A strict-correlation bound on the ground state of four electrons hopping on 11 sites in a row

A finite lattice model has four spin-½ electrons, at most two per site. The sites are at A 0, B 1, C 2, D 3, E 4, F 5, G 6, H 7, J 8, K 9, L 10. The Coulomb pair energy 100/r is rounded to w = 100, 50, 33, 25, 20, 17, 14, 13, 11, 10 at distances r = 1, 2, 3, 4, 5, 6, 7, 8, 9, 10. A pair on one site has w = 150. An attraction −w to L (−150 on the site itself) gives the rounded site energies v = A −10, B −11, C −13, D −14, E −17, F −20, G −25, H −33, J −50, K −100, L −150. With n_i counting the particles on site i, the Hamiltonian is Ĥ = T + Σ v_i n_i + W, where W is the total repulsion and T hops with amplitude −t = −30 along the bonds AB, BC, CD, DE, EF, FG, GH, HJ, JK, KL. E₀ is its lowest eigenvalue.

Bounds are rounded outwards (lower ones down, upper ones up). Gaps come from the printed numbers.

The pair energies are
    A   B   C   D   E   F   G   H   J   K   L
A 150 100  50  33  25  20  17  14  13  11  10
B     150 100  50  33  25  20  17  14  13  11
C         150 100  50  33  25  20  17  14  13
D             150 100  50  33  25  20  17  14
E                 150 100  50  33  25  20  17
F                     150 100  50  33  25  20
G                         150 100  50  33  25
H                             150 100  50  33
J                                 150 100  50
K                                     150 100
L                                         150

Upper bounds. Without hopping, the best configuration (list of occupied sites) is AFLL, with repulsion 20 + 10 + 10 + 20 + 20 + 150 = 230 and site energy −330, so E₀ ≤ −100. A trial vector from diagonalizing 3025 states of least |S_z| gives E₀ ≤ −243.93, with ⟨n⟩ = A 0.30, B 0.44, C 0.22, D 0.12, E 0.25, F 0.36, G 0.24, H 0.10, J 0.17, K 0.57, L 1.23. Gaps are relative to the 143.93 that hopping gains.

Lower bounds. For any potential u, Ĥ = (T + Σ (v_i + u_i) n_i) + (W − Σ u_i n_i). The first part describes free fermions, and is at least the sum of its lowest filled levels, which are rounded down here. The second is classical, and is at least its minimum over the 880 configurations.
1. Take u = 0. The filled levels sum to −2·165.69 − 2·103.96 = −539.30. The classical minimum is 129, at ADHL. So E₀ ≥ −410.30 (gap 116%).
2. Take u = −v, which leaves bare hopping. The filled levels sum to −2·57.96 − 2·51.97 = −219.86. The classical minimum is 230 − 330 = −100, at AFLL. So E₀ ≥ −319.86 (gap 53%).
3. Take the mean field of the trial occupations, Σ_{j≠i} w_ij ⟨n_j⟩ + 75⟨n_i⟩, rounded and shifted: u = (0, 17, 26, 26, 31, 35, 37, 42, 67, 103, 70). The filled levels sum to −2·90.66 − 2·46.52 = −274.36. The classical minimum is 153 − 189 = −36, at BFJL. So E₀ ≥ −310.36 (gap 46%).
4. Maximize over u, which is Kohn–Sham theory with the strictly correlated functional, and round: u = (0, 14, 25, 31, 27, 27, 32, 50, 61, 105, 121). The filled levels sum to −2·52.94 − 2·47.58 = −201.04. The classical minimum is 129 − 202 = −73, at ADHL (tied with ADJL, BEJL, BEKL, BFKL, CFKL and CGKL). So E₀ ≥ −274.04 (gap 21%).

Before u is rounded, mixtures of the free ground states and of the classical minima share one density, A 0.26, B 0.41, C 0.33, D 0.26, E 0.28, F 0.27, G 0.19, H 0.13, J 0.26, K 0.60, L 1.00 (uncertified; rounding makes them total 3.99). The determinant of the filled levels is itself a trial state, with energy at most −202.9. The gap of 30.11 has two sources: the trial vector lies 11.70 above step 4's sum of levels and 18.41 above its classical minimum. Eight of the vector's likeliest configurations are
configuration | repulsion W | Σu | W − Σu above its minimum | probability
BFKL | 25 + 13 + 11 + 25 + 20 + 100 = 194 | 267 | 0 | 0.075
BEKL | 33 + 13 + 11 + 20 + 17 + 100 = 194 | 267 | 0 | 0.051
BGKL | 20 + 13 + 11 + 33 + 25 + 100 = 202 | 272 | 3 | 0.050
AFKL | 20 + 11 + 10 + 25 + 20 + 100 = 186 | 253 | 6 | 0.048
BFLL | 25 + 11 + 11 + 20 + 20 + 150 = 237 | 283 | 27 | 0.045
AEKL | 25 + 11 + 10 + 20 + 17 + 100 = 183 | 253 | 3 | 0.038
CFKL | 33 + 14 + 13 + 25 + 20 + 100 = 205 | 278 | 0 | 0.038
BGLL | 20 + 11 + 11 + 25 + 25 + 150 = 242 | 288 | 27 | 0.034

Changing the hopping, with u optimized anew and each gap relative to that hopping's gain:
t | E₀ ≥, with u = 0 | E₀ ≥, best u | E₀ ≤ | gap
2 | −371.2 | −104.82 | −103.93 | 23%
5 | −372.1 | −118.80 | −115.15 | 24%
20 | −387.7 | −209.76 | −188.87 | 24%
30 | −410.3 | −274.04 | −243.93 | 21%
50 | −491.7 | −403.33 | −361.85 | 16%
200 | −1502.2 | −1451.56 | −1379.22 | 5.7%